Making a bootstrap see the offset charge of three capacitively coupled Josephson junctions

Superconducting islands 1, 2 and 3 and the ground, 0, are joined by the junctions 1–0, 1–2 and 1–3. A junction of the default area, 1, has capacitance C and Josephson energy 0.25, in units of e²/2C. A further capacitance 0.5C joins each of 1–0, 2–0 and 3–0. H = 4(n − g)ᵀc⁻¹(n − g) + V, where c is the capacitance matrix in units of C, nⱼ = −i ∂/∂φⱼ counts Cooper pairs, with no cut-off, the offset charges are g = (0.4, 0.25, 0.5), and
  V = −0.25 cos φ₁ − 0.25 cos(φ₁ − φ₃) − 0.25 cos(φ₁ − φ₂).
Bound the ground energy E₀.

Bounds, including those on the charging energy, ε and the shift, are rounded outwards (lower ones down, upper ones up). Gaps and percentages come from the printed numbers.

Here c = [3.5, −1, −1; −1, 1.5, 0; −1, 0, 1.5], so the charging energy at g = 0 is (72n₁² + 96n₁n₂ + 96n₁n₃ + 136n₂² + 64n₂n₃ + 136n₃²)/39. With the offsets it is (3600n₁² + 4800n₁n₂ + 4800n₁n₃ + 6800n₂² + 3200n₂n₃ + 6800n₃² − 6480n₁ − 6920n₂ − 9520n₃ + 4541)/1950. With uⱼ = exp(iφⱼ), n − g has the same commutators as n, so squares alone can't prove more than the ground energy at g = 0. But charges are integers, which makes each of these products P nonnegative:
  n₁(n₁ − 1), n₂(n₂ − 1), n₃(n₃ − 1), (n₁ + n₂)(n₁ + n₂ − 1), (n₁ + n₃)(n₁ + n₃ − 1), (n₂ + n₃)(n₂ + n₃ − 1), (n₁ − n₃)(n₁ − n₃ + 1), (n₁ − n₂)(n₁ − n₂ − 1), (n₂ − n₃)(n₂ − n₃ + 1), (n₁ + n₂ + n₃ − 1)(n₁ + n₂ + n₃ − 2)

Subtracting
  1.2n₂(n₂ − 1) + 2.2n₃(n₃ − 1) + 0.2(n₁ + n₂)(n₁ + n₂ − 1)
leaves the charging energy (3210n₁² + 4020n₁n₂ + 4800n₁n₃ + 4070n₂² + 3200n₂n₃ + 2510n₃² − 6090n₁ − 4190n₂ − 5230n₃ + 4541)/1950, which is at least 0.7616 for all real n. Its offset can only raise the energy, so E₀ ≥ 0.7616 + min ε, where ε is the local energy of any exp F under (321n₁² + 402n₁n₂ + 480n₁n₃ + 407n₂² + 320n₂n₃ + 251n₃²)/195 + V. Take
  F = 0.12 cos φ₁ + 0.31 cos(φ₁ − φ₃) + 0.13 cos(φ₁ − φ₂)
  ∂₁F = −0.12 sin φ₁ − 0.31 sin(φ₁ − φ₃) − 0.13 sin(φ₁ − φ₂)
  ∂₂F = 0.13 sin(φ₁ − φ₂)
  ∂₃F = 0.31 sin(φ₁ − φ₃)
  ε = (−94865 − 102300 cos φ₁ − 18720 cos φ₂ − 30132 cos φ₃ + 23112 cos 2φ₁ − 202300 cos(φ₁ − φ₃) − 63700 cos(φ₁ − φ₂) − 16120 cos(φ₂ − φ₃) + 30132 cos(2φ₁ − φ₃) + 18720 cos(2φ₁ − φ₂) + 44206 cos(2φ₁ − 2φ₃) + 16120 cos(2φ₁ − φ₂ − φ₃) + 27547 cos(2φ₁ − 2φ₂))/1950000
A sum of squares proves ε ≥ −0.23, so E₀ ≥ 0.5316. With more harmonics,
  F = 0.13 cos φ₁ + 0.03 cos φ₃ + 0.46 cos(φ₁ − φ₃) + 0.13 cos(φ₁ − φ₂) − 0.01 cos(2φ₁ − φ₃) − 0.02 cos(2φ₁ − 2φ₃)
  ε = (−308321 − 127520 cos φ₁ − 40560 cos φ₂ + 52340 cos φ₃ + 52875 cos 2φ₁ + 18720 cos(φ₁ + φ₃) − 103012 cos(φ₁ − φ₃) − 127400 cos(φ₁ − φ₂) − 47840 cos(φ₂ − φ₃) + 2259 cos 2φ₃ − 17860 cos(2φ₁ − φ₃) + 40560 cos(2φ₁ − φ₂) + 4160 cos(φ₁ + φ₂ − φ₃) + 11460 cos(φ₁ − 2φ₃) + 6240 cos(φ₁ − φ₂ + φ₃) − 6240 cos(φ₁ − φ₂ − φ₃) − 10452 cos(3φ₁ − φ₃) + 48846 cos(2φ₁ − 2φ₃) + 47840 cos(2φ₁ − φ₂ − φ₃) + 55094 cos(2φ₁ − 2φ₂) + 4160 cos(φ₁ + φ₂ − 2φ₃) − 24340 cos(3φ₁ − 2φ₃) − 4160 cos(3φ₁ − φ₂ − φ₃) − 264 cos(2φ₁ − 3φ₃) + 575 cos(4φ₁ − 2φ₃) − 33856 cos(3φ₁ − 3φ₃) − 4160 cos(3φ₁ − φ₂ − 2φ₃) + 1384 cos(4φ₁ − 3φ₃) + 1472 cos(4φ₁ − 4φ₃))/3900000
Now ε ≥ −0.17, so E₀ ≥ 0.5916. On the charge states (0, 0, 0), (0, 0, 1), (0, 1, 0), (1, 0, 0), (1, 0, 1), (2, 0, 0),
  H = [4541/1950, 0, 0, −0.125, 0, 0; 0, 607/650, 0, −0.125, −0.125, 0; 0, 0, 4421/1950, −0.125, 0, 0; −0.125, −0.125, −0.125, 1661/1950, 0, −0.125; 0, −0.125, 0, 0, 1247/650, −0.125; 0, 0, 0, −0.125, −0.125, 5981/1950],
and the vector (0.08, 0.69, 0.08, 1, 0.08, 0.06) gives E₀ ≤ 0.739.

Level L imposes ⟨O†O⟩ ≥ 0 on products of up to L of V's exponentials, or up to L − 1 and one charge, and ⟨O†PO⟩ ≥ 0 on products of up to L − 1. The duals are checked exactly. The gap is the distance to the best upper bound, relative to the shift E₀(g) − E₀(0) ≈ 0.765.

L | free moments | lower bound without P | with P | gap | seconds
1 | 30 | −0.08 | 0.62 | 0.14 | 0.05
2 | 238 | −0.03862 | 0.72564 | 7.7×10⁻⁴ | 2

A trial state with all |nⱼ| ≤ 9 gives E₀ ≤ 0.72623. At g = 0, the last bound without P and a similar trial state put E₀(0) in [−0.03862, −0.03850], so the shift lies in [0.76414, 0.76485]. At level 2 the heaviest term with P is about 2.0 O†PO, with P = n₃(n₃ − 1) and O ≈ 1 + 0.1u₁, rounded to tenths and without any smaller terms.

kept at level 2 (selected cases) | lower bound | part of the full gain
no P | −0.0387 | 0%
only ⟨P⟩ ≥ 0 | 0.6853 | 94.7%
only single islands' P | 0.7155 | 98.7%
only P = n₁(n₁ − 1) | 0.1355 | 22.8%
only P = n₂(n₂ − 1) | 0.1250 | 21.4%
only P = n₃(n₃ − 1) | 0.5402 | 75.7%
only P = (n₁ + n₂)(n₁ + n₂ − 1) | 0.1175 | 20.4%
only P = (n₁ + n₃)(n₁ + n₃ − 1) | −0.0258 | 1.7%
only P = (n₂ + n₃)(n₂ + n₃ − 1) | 0.0434 | 10.7%
only P = (n₁ + n₂ + n₃ − 1)(n₁ + n₂ + n₃ − 2) | −0.0039 | 4.6%
everything | 0.7256 | 100%

The last optimum without P has ⟨n⟩ = g, and its least ⟨P⟩ is ⟨n₃(n₃ − 1)⟩ = −0.25, which no integer charge allows.

As the first offset varies, with the products P shifted to follow it:

g₁ | E₀, from level 2 and a trial state
0 | [0.8079, 0.8092]
0.2 | [0.73179, 0.73247]
0.6 | [0.77290, 0.77382]
0.8 | [0.9108, 0.9152]